Building Bazley's bound for ¹Σ⁺, ³Σ⁺ and ³Π in He₂H₂⁴⁺ (line with spacings R, 2R/3 and R, R = 1.5 bohr)

Two electrons move in the continuum around fixed nuclei: He(1), H(1), He(2) and H(2) lie on a line in that order, with spacings R, 2R/3 and R, where R = 1.5. In atomic units Ĥ = h₁ + h₂ + 1/r₁₂, with h = −∇²/2 − 2/r_He(1) − 1/r_H(1) − 2/r_He(2) − 1/r_H(2). Energies omit the nuclear repulsion, 2/1 + 2·2/1.5 + 1/2.5 + 4/2.5 + 2/4 ≈ 7.167. The point group is C∞v, of whose rotations about the z axis only multiples of 45° are used to sort the states. In each of the sectors ¹Σ⁺ (totally symmetric), ³Σ⁺ and ³Π (transforming like x), the levels are E₀ ≤ E₁ ≤ …, with each multiplet counted once. Which configurations carry the lower bound on E₀?

Bounds are rounded outwards (lower ones down, upper ones up). Gaps and percentages come from the printed numbers.

The states of h below −1.25 are counted by the eigenvalues above 1 of its Birman–Schwinger kernel. Expanding that in 1540 Sturmians, with a bound on the rest, shows that eigenvalue number 16 is at most 0.972, so there are only 15: 7×σ + 3×π + δ. Gaussian orbitals |i⟩ approximate those, and 3×π + 5×σ + δ more, marked °, allow for correlation. Bounds on their residuals prove h ≥ Σ eᵢ|i⟩⟨i| − 1.25(1 − P), where P projects on all 28. These are the main ones used below, with their radius about the centre of charge, their mean inverse distance from each kind of centre (which shows where they sit) and their e:

orbital | √⟨r²⟩ | ⟨1/r_He(1)⟩ | ⟨1/r_H(1)⟩ | ⟨1/r_He(2)⟩ | ⟨1/r_H(2)⟩ | e
1σ | 1.01 | 0.49 | 1.19 | 1.91 | 0.59 | −4.533
2σ | 1.73 | 1.80 | 0.77 | 0.61 | 0.32 | −3.775
3σ | 1.74 | 0.74 | 1.01 | 0.83 | 0.77 | −2.754
1π | 1.74 | 0.48 | 0.71 | 0.70 | 0.43 | −2.319
4σ | 2.2 | 0.49 | 0.61 | 0.89 | 0.84 | −2.162
2π | 2.3 | 0.55 | 0.51 | 0.51 | 0.41 | −1.774
5σ | 2.5 | 0.46 | 0.60 | 0.47 | 0.46 | −1.772
3π | 3.3 | 0.34 | 0.43 | 0.43 | 0.38 | −1.327
8σ° | 2.2 | 0.46 | 0.67 | 1.69 | 0.58 | −0.986
9σ° | 2.7 | 0.55 | 0.86 | 0.58 | 0.65 | −0.818
6π° | 2.6 | 0.43 | 0.82 | 0.76 | 0.41 | −0.527

Without repulsion a configuration has its bare energy, the sum of its e. A state with an electron outside P is only known to lie above −4.533 − 1.25 = −5.783, a ceiling on every bound from these orbitals. Bazley's projection restores part of the repulsion: by Cauchy–Schwarz, 1/r₁₂ is at least the operator that is (Q r₁₂ Q)⁻¹ on a set Q of configurations and 0 elsewhere, so that replacement lowers every level. A bound is set either by an eigenvalue of the matrix inside Q or by something left outside. Q starts from the lowest configuration. Each later step adds the lowest one outside if that holds the bound down, and otherwise the one that gains most at that step. The first few give a certificate: with their bare energies D on a diagonal and a rounded matrix M ≥ Q r₁₂ Q, completing squares in D + M⁻¹ − x leaves as many negative ones as there are eigenvalues below x. That is done with the exact M⁻¹ and shown rounded, without terms under 0.0005, and rounding M and x can leave it a little below the table's row for the same configurations. The conclusions use each table's last row, and not these short certificates.

¹Σ⁺ has 12·13/2 (σ⊗σ) + 6·7/2 (π⊗π) + 2·3/2 (δ⊗δ) = 102 configurations. From above, 256 correlated Gaussians give −8.0622, which leaves 1.0038 to recover from bare (1σ)².

added to Q | its bare energy | bound set by | E₀ ≥ | recovered
(1σ)² | −4.533 − 4.533 = −9.066 | 1σ 2σ | −8.308 | 75.5%
1σ 2σ | −4.533 − 3.775 = −8.308 | Q's matrix | −8.190 | 87.3%
1σ 4σ | −4.533 − 2.162 = −6.695 | Q's matrix | −8.175 | 88.8%
1σ 8σ° | −4.533 − 0.986 = −5.519 | Q's matrix | −8.161 | 90.2%
(2σ)² | −3.775 − 3.775 = −7.550 | Q's matrix | −8.153 | 91.0%
1σ 5σ | −4.533 − 1.772 = −6.305 | Q's matrix | −8.149 | 91.4%
1σ 3σ | −4.533 − 2.754 = −7.287 | Q's matrix | −8.146 | 91.7%
all 102 |  | Q's matrix | −8.101 | 96.1%

For the first three, with x = −8.176:

rows of M | rows of M⁻¹, to four decimals | diagonal of D + M⁻¹ − x
1.127  −0.304  −0.256 | 0.9652  0.1671  0.1446 | 0.0752
−0.304  2.006  −0.289 | 0.1671  0.5378  0.0970 | 0.4058
−0.256  −0.289  2.043 | 0.1446  0.0970  0.5213 | 2.0023

The quadratic form is about 2.002(v₃ + 0.072v₁ + 0.048v₂)² + 0.401(v₂ + 0.399v₁)² + 0.0009v₁². Outside Q nothing is below (2σ)² at −7.550, so E₀ ≥ −8.176, against the table's −8.175.

³Σ⁺ has 12·11/2 (σ⊗σ) + 6·5/2 (π⊗π) + 2·1/2 (δ⊗δ) = 82 configurations. From above, 256 correlated Gaussians give −7.8371, which leaves 0.4709 to recover from bare 1σ 2σ.

added to Q | its bare energy | bound set by | E₀ ≥ | recovered
1σ 2σ | −4.533 − 3.775 = −8.308 | Q's matrix | −7.875 | 92.0%
2σ 3σ | −3.775 − 2.754 = −6.529 | Q's matrix | −7.862 | 94.7%
1σ 3σ | −4.533 − 2.754 = −7.287 | Q's matrix | −7.858 | 95.6%
1σ 4σ | −4.533 − 2.162 = −6.695 | Q's matrix | −7.856 | 96.0%
1σ 5σ | −4.533 − 1.772 = −6.305 | Q's matrix | −7.854 | 96.4%
1σ 9σ° | −4.533 − 0.818 = −5.351 | Q's matrix | −7.853 | 96.6%
2σ 5σ | −3.775 − 1.772 = −5.547 | Q's matrix | −7.851 | 97.0%
all 82 |  | Q's matrix | −7.843 | 98.7%

For the first three, with x = −7.859:

rows of M | rows of M⁻¹, to four decimals | diagonal of D + M⁻¹ − x
2.310  −0.486  −0.238 | 0.4573  0.0866  0.0600 | 0.0083
−0.486  2.588  −0.032 | 0.0866  0.4029  0.0180 | 1.7329
−0.238  −0.032  1.860 | 0.0600  0.0180  0.5456 | 1.1176

The quadratic form is about 1.733(v₂ + 0.050v₁ + 0.010v₃)² + 1.117(v₃ + 0.053v₁)² + 0.0009v₁². Outside Q nothing is below 1σ 4σ at −6.695, so E₀ ≥ −7.859, against the table's −7.858.

³Π has 12·6 (σ⊗π) + 6·2 (π⊗δ) = 84 configurations. From above, 256 correlated Gaussians give −6.2823, which leaves 0.5697 to recover from bare 1σ 1π.

added to Q | its bare energy | bound set by | E₀ ≥ | recovered
1σ 1π | −4.533 − 2.319 = −6.852 | Q's matrix | −6.335 | 90.7%
1σ 3π | −4.533 − 1.327 = −5.860 | Q's matrix | −6.326 | 92.3%
1σ 6π° | −4.533 − 0.527 = −5.060 | Q's matrix | −6.320 | 93.4%
1π 4σ | −2.319 − 2.162 = −4.481 | Q's matrix | −6.317 | 93.9%
2σ 2π | −3.775 − 1.774 = −5.549 | Q's matrix | −6.314 | 94.4%
1π 5σ | −2.319 − 1.772 = −4.091 | Q's matrix | −6.312 | 94.8%
1π 8σ° | −2.319 − 0.986 = −3.305 | Q's matrix | −6.311 | 95.0%
all 84 |  | Q's matrix | −6.292 | 98.3%

For the first three, with x = −6.321:

rows of M | rows of M⁻¹, to four decimals | diagonal of D + M⁻¹ − x
1.935  −0.422  −0.183 | 0.5449  0.0951  0.0777 | 0.0139
−0.422  3.114  −0.851 | 0.0951  0.3734  0.1442 | 0.8344
−0.183  −0.851  2.324 | 0.0777  0.1442  0.4892 | 1.7502

The quadratic form is about 1.750(v₃ + 0.044v₁ + 0.082v₂)² + 0.823(v₂ + 0.108v₁)² + 0.0009v₁². Outside Q nothing is below 1σ 2π at −6.307, so E₀ ≥ −6.321, against the table's −6.320.

Taking out of the full Q every configuration with an orbital of one symmetry lowers the bounds by:

orbitals | ¹Σ⁺ | ³Σ⁺ | ³Π
σ | 0.965 (to bare (1σ)²) | 0.465 (to bare 1σ 2σ) | 0.560 (to bare 1σ 1π)
π | 0.018 | 0.002 | 0.560 (to bare 1σ 1π)
δ | 0.001 | under 0.001 | 0.005

The full bounds took 25 s. In the vector that attains each (uncertified), the slack comes from the projected repulsion and from replacing h by e. Those two parts reach from the unrounded bound up to that vector's own true energy, and so need not add up to the gap to the Gaussians' upper bound. That gap is also given relative to the ionization energy (the ion's ground energy, from a separate trial function, less this level's upper bound: −4.532 + 8.062 = 3.530 for ¹Σ⁺, −4.532 + 7.837 = 3.305 for ³Σ⁺, −4.532 + 6.282 = 1.750 for ³Π).

sector | leading weights | true − projected repulsion | ⟨h₁ + h₂⟩ − bare | gap
¹Σ⁺ | (1σ)² 0.802, 1σ 2σ 0.175, (2σ)² 0.0091 | 0.8288 − 0.7850 = 0.0438 | 0.0047 | 0.0388 (1.1%)
³Σ⁺ | 1σ 2σ 0.991, 2σ 3σ 0.0033, 1σ 3σ 0.0031 | 0.4547 − 0.4523 = 0.0024 | 0.0036 | 0.0059 (0.18%)
³Π | 1σ 1π 0.962, 1σ 2π 0.016, 1σ 3π 0.013 | 0.5322 − 0.5256 = 0.0066 | 0.0044 | 0.0097 (0.55%)